A quantum dot of 17 unit cubes in three layers

Layer 1:
· · · · ·
· · · · ·
A B · · ·
C · · · ·

Layer 2:
· D · · ·
· E · F G
H I J K ·
L · · · ·

Layer 3:
· · · · ·
· M N · ·
· O P · ·
· Q · · ·

Layers are stacked along z, with x to the right and y up the page. Bound the lowest eigenvalue λ of the continuum −∇² in the union of A to Q, with ψ = 0 on its surface. How is the kinetic energy shared between the directions?

Bounds, including the ranges in percent, are rounded outwards (lower ones down, upper ones up). Gaps and those ranges come from the printed bounds.

Enlarging the dot lowers λ, so the enclosing 5×4×3 box gives λ ≥ π²(1/25 + 1/16 + 1/9) ≥ 2.108. The ball of the same volume 17, with a radius just under 1.5951, lies lower too (Faber–Krahn), so λ ≥ π²/1.5951² ≥ 3.879. Along a wall-to-wall chord of length ℓ, the kinetic energy is at least π²/ℓ² per unit probability. Summed over the axis-parallel chords through a point, 1/ℓ² is 1/16 + 1/9 + 1/9 = 41/144 in I; 1/9 + 1/9 + 1/4 = 17/36 in O; 1/16 + 1/4 + 1/4 = 9/16 in H; 1/9 + 1/4 + 1/4 = 11/18 in M; 1/4 + 1/4 + 1/4 = 3/4 in A and P; 1/16 + 1/4 + 1 = 21/16 in J and K; and no less in B, C, D, E, F, G, L, N and Q. So λ ≥ 41π²/144 ≥ 2.810.

A plane section, which costs at least its own lowest level (certified separately), can replace two of the chords. Each cube then pays for its section and for the chord normal to it.

normal | sections and their lower bounds | a cheapest cube | λ ≥
x | BDEIMOQ 4.29; ACHL 4.93; JNP 9.58; FK 12.33; G 19.73 | I: 4.29 + π²/16 | 4.90
y | ABHIJKOP 3.60; EMN 9.58; CL, FG 12.33; D, Q 19.73 | I: 3.60 + π²/9 | 4.69
z | MNOPQ 4.69; DEFGHIJKL 7.55; ABC 9.58 | O: 4.69 + π²/9 | 5.78

The inscribed 2×1×2 box ABHI gives λ ≤ 3π²/2 ≤ 14.81. A better trial state mixes the normalized ground states of four boxes, each extended by zero: u₁ on ABHI (2×1×2, level 14.81), u₂ on EIMO (1×2×2, level 14.81), u₃ on IJOP (2×1×2, level 14.81) and u₄ on MNOP (2×2×1, level 14.81). Where they overlap, (∫uᵢuⱼ, ∫∇uᵢ·∇uⱼ) is (0.114, 0.283) for u₁u₂; (0.101, 0.500) for u₁u₃; (0.360, 2.67) for u₂u₃, u₂u₄ and u₃u₄. These are rounded to the safe side, and ψ = 5u₁ + 10u₂ + 10u₃ + 9u₄ has ∫ψ² ≥ 529.1 and ∫|∇ψ|² ≤ 6105.36, so λ ≤ 11.54.

Hersch's method gives each shared face its own number p, and adds p∫ψ² over that face to the energy on one side and −p∫ψ² on the other, which changes nothing in total. Each cube then separates into intervals with these Robin coefficients at their ends (∞ at walls), and λ is at least the lowest cube's level. The table gives each interval's two coefficients and its ground state, with rounded constants and coordinates measured within the cube, and adds up the exact levels, each rounded down.

cube | x ends: ground state | y | z | level ≥
A | (∞, 0.4): sin(1.79x) | (1.8, ∞): sin(2.25(1−y)) | (∞, −0.9): sin(0.542z) | 3.20 + 5.04 + 0.29 = 8.53
B | (−0.4, ∞): sin(1.26(1−x)) | (∞, ∞): sin(πy) | (∞, −1.8): sinh(1.68z) | 1.59 + 9.86 − 2.82 = 8.63
C | (∞, ∞): sin(πx) | (∞, −1.8): sinh(1.68y) | (∞, −0.4): sin(1.26z) | 9.86 − 2.82 + 1.59 = 8.63
D | (∞, ∞): sin(πx) | (−3.3, ∞): sinh(3.29(1−y)) | (∞, ∞): sin(πz) | 9.86 − 10.83 + 9.86 = 8.89
E | (∞, ∞): sin(πx) | (−1.8, 3.3): sinh(1.77(1−y) + 0.60) | (∞, −0.3): sin(1.35z) | 9.86 − 3.13 + 1.82 = 8.55
F | (∞, 3.3): sin(2.49x) | (−2.7, ∞): sinh(2.67(1−y)) | (∞, ∞): sin(πz) | 6.22 − 7.16 + 9.86 = 8.92
G | (−3.3, ∞): sinh(3.29(1−x)) | (∞, ∞): sin(πy) | (∞, ∞): sin(πz) | −10.83 + 9.86 + 9.86 = 8.89
H | (∞, −1.3): sinh(0.978x) | (2.2, ∞): sin(2.33(1−y)) | (0.9, ∞): sin(1.99(1−z)) | −0.96 + 5.41 + 3.97 = 8.42
I | (1.3, 1.4): cos(1.48x − 0.72) | (∞, 1.8): sin(2.25y) | (1.8, 0.1): sin(1.11z + 0.55) | 2.18 + 5.04 + 1.22 = 8.44
J | (−1.4, 2.7): sinh(1.34(1−x) + 0.54) | (∞, ∞): sin(πy) | (∞, −0.8): sin(0.759z) | −1.79 + 9.86 + 0.57 = 8.64
K | (−2.7, ∞): sinh(2.67(1−x)) | (∞, 2.7): sin(2.41y) | (∞, ∞): sin(πz) | −7.16 + 5.81 + 9.86 = 8.51
L | (∞, ∞): sin(πx) | (∞, −2.2): sinh(2.14y) | (0.4, ∞): sin(1.79(1−z)) | 9.86 − 4.58 + 3.20 = 8.48
M | (∞, 1.2): sin(2.09x) | (−0.6, ∞): sin(1.05(1−y)) | (0.3, ∞): sin(1.74(1−z)) | 4.37 + 1.10 + 3.03 = 8.50
N | (−1.2, ∞): sinh(0.790(1−x)) | (−1.2, ∞): sinh(0.790(1−y)) | (∞, ∞): sin(πz) | −0.63 − 0.63 + 9.86 = 8.60
O | (∞, 0.9): sin(1.99x) | (3.3, 0.6): sin(1.52y + 0.43) | (−0.1, ∞): sin(1.50(1−z)) | 3.97 + 2.30 + 2.26 = 8.53
P | (−0.9, ∞): sin(0.542(1−x)) | (∞, 1.2): sin(2.09y) | (0.8, ∞): sin(1.96(1−z)) | 0.29 + 4.37 + 3.83 = 8.49
Q | (∞, ∞): sin(πx) | (∞, −3.3): sinh(3.29y) | (∞, ∞): sin(πz) | 9.86 − 10.83 + 9.86 = 8.89

Hence λ ≥ 8.42, set by H, which beats the planes' 5.78. Subdividing tightens this. Each row below uses the optimal p on its grid for the lower bound, and Rayleigh–Ritz with piecewise triquadratic functions for the upper one. Graded parts grow as 1:3:5 from both ends.

parts per side | numbers p | functions | lower | upper | gap/upper | time
1 | 21 | 43 | 8.52 | 10.20 | 16% | 8 ms
2 equal | 288 | 663 | 8.96 | 9.93 | 9.8% | 40 ms
4 equal | 2784 | 6895 | 9.35 | 9.83 | 4.9% | 0.4 s
4 graded | 2784 | 6895 | 9.47 | 9.79 | 3.3% | 0.7 s
6 graded | 9936 | 25223 | 9.60 | 9.77 | 1.7% | 4.8 s

Let T be the ground state's kinetic energy along one axis. Multiplying that term by t is the same as dividing lengths along the axis by √t, and the new level is at most 9.77 + (t − 1)T.

axis | t | lower | upper | hence
x | 0.64 | 8.16 | 8.42 | T ≤ 4.48
x | 1.44 | 10.73 | 11.09 | T ≥ 2.18
y | 0.64 | 7.94 | 8.21 | T ≤ 5.09
y | 1.44 | 10.84 | 11.18 | T ≥ 2.43
z | 0.64 | 8.37 | 8.63 | T ≤ 3.89
z | 1.44 | 10.54 | 10.90 | T ≥ 1.75

With 9.60 ≤ λ ≤ 9.77, T is 22% to 47% of λ along x (the best trial state has 33.9%), 24% to 54% of λ along y (the best trial state has 37.6%) and 17% to 41% of λ along z (the best trial state has 28.5%).